Si–D stretches of silanol, deuterated, with 3 quanta

In silanol (SMILES O[SiH3]), take 3 Si–D bonds that share their Si atom (with D in place of H), namely those of the SiD₃ group, and no other motion. With Δrᵢ a bond's extension and Morse parameters a = (1.46, 1.47, 1.47) Å⁻¹, let xᵢ = aᵢΔrᵢ ∈ ℝ, pᵢ = −i∂/∂xᵢ and yᵢ = 1 − exp(−xᵢ). Masses, angles and B3LYP/def2-SVP force constants, rounded, give in cm⁻¹

H = 19.1p₁² + 19.4(p₂² + p₃²) − 0.86(p₁p₂ + p₁p₃) − 0.79p₂p₃ + 34800y₁² + 32500(y₂² + y₃²) + 800(y₁y₂ + y₁y₃) + 930y₂y₃.

With eigenvalues E₀ ≤ E₁ ≤ … counted by multiplicity, enclose the cluster E₁₀ to E₁₉, in which the bonds share 3 quanta. All claims are about this model, not about experiment.

Bounds, including derived ones and the highest Ritz value, are rounded outwards (lower ones down, upper ones up), and the fraction paid for each cross term is rounded up. Percentages come from the printed numbers.

Uncoupled, the Morse levels are 1630.558(v + ½) − 19.1(v + ½)² for bond 1 and 1588.081(v + ½) − 19.4(v + ½)² for bonds 2, 3. In products of those states the cluster's diagonal energies are 7053.1 for |300⟩; 7087.4 for |210⟩, |201⟩; 7043.8 for |120⟩, |102⟩; 7083.1 for |111⟩; 6922.2 for |030⟩, |003⟩; 7000.9 for |021⟩, |012⟩. Moving one quantum gives elements such as ⟨300|H|210⟩ = −13.5, ⟨210|H|201⟩ = −4.6, ⟨210|H|120⟩ = −15.6, ⟨210|H|111⟩ = −11.2 and ⟨120|H|111⟩ = −6.4; for harmonic bonds 1 and 2 with a single quantum it would be −0.43·41.80 + 400/41.80 = −8.4, where 41.80 is the geometric mean of √(34800/19.1) and √(32500/19.4). The eigenvalues of this block are the usual local-mode estimate, and are not bounds.

To count levels, pay for each cross term out of its two squares (2|ab| ≤ a² + b²). That leaves (0.954, 0.956, 0.956) of the pᵢ² terms and (0.976, 0.973, 0.973) of the yᵢ² terms, so H is at least a sum of Morse oscillators with levels 1573.386(v + ½) − 18.2214(v + ½)² for bond 1 and 1531.644(v + ½) − 18.5464(v + ½)² for bonds 2, 3. It gives E₁₀ ≥ 6676.8, which is 240 too low. But it has just 20 states with at most 3 quanta, and the lowest of the others, |004⟩, proves E₂₀ ≥ 8060.1.

That is 955 above the highest Ritz value in those 20 products, 7104.85, so Temple's inequality, with that Ritz vector's variance, gives E₁₉ ≥ 7098.65. For the other levels it would divide by spacings inside the cluster. Lehmann's method needs only the outer gap: if (H − λ)(H − 8060.1) is negative on a j-dimensional space, then E_(20−j) > λ. The table gives the distance between Lehmann's and Ritz's bounds before rounding (but with their floating-point margins), for three levels and for the widest in the cluster, which is also given relative to the cluster's spread of 186.

quanta in the basis | functions | E₀ | E₁₀ | E₁₉ | widest | widest/spread | time
≤ 3 | 20 | 0.0010 | 6.4 | 6.1 | 10 | 5.4% | 60 ms
≤ 5 | 56 | 6.1×10⁻⁶ | 0.58 | 0.45 | 0.99 | 0.53% | 100 ms
≤ 7 | 120 | 2.8×10⁻⁷ | 0.0043 | 0.0047 | 0.0061 | 0.0033% | 200 ms
≤ 9 | 220 | 3.2×10⁻⁷ | 6.2×10⁻⁵ | 5.5×10⁻⁵ | 7.4×10⁻⁵ | 4.0×10⁻⁵% | 800 ms

The best enclosures are 2388.54121 ≤ E₀ ≤ 2388.54122 and the following. The last column is the Ritz state's weight on products with all quanta in one bond, uncertified.

level | enclosure | block's eigenvalue | which is | weight
E₁₀ | [6917.22668, 6917.22675] | 6919.57 | too high | 0.97
E₁₁ | [6917.64024, 6917.64031] | 6919.93 | too high | 0.98
E₁₂ | [6986.07610, 6986.07619] | 6988.79 | too high | 0.02
E₁₃ | [7007.41279, 7007.41286] | 7009.09 | too high | 0.01
E₁₄ | [7030.72678, 7030.72686] | 7033.59 | too high | 0.23
E₁₅ | [7039.95598, 7039.95605] | 7042.15 | too high | 0.01
E₁₆ | [7047.71494, 7047.71501] | 7049.85 | too high | 0.60
E₁₇ | [7078.72015, 7078.72023] | 7080.59 | too high | 0.09
E₁₈ | [7095.13162, 7095.13168] | 7096.77 | too high | 0.0004
E₁₉ | [7102.92130, 7102.92137] | 7104.46 | too high | 0.08

The same calculation encloses the lower clusters. The lowest 3 levels of a cluster span [53.392, 53.393] with 1 quantum, [44.232, 44.233] with 2 and [68.849, 68.850] with 3.

Gaps and ratios use the printed bounds unless stated. Intermediate decimals and uncertified values are each rounded from full precision.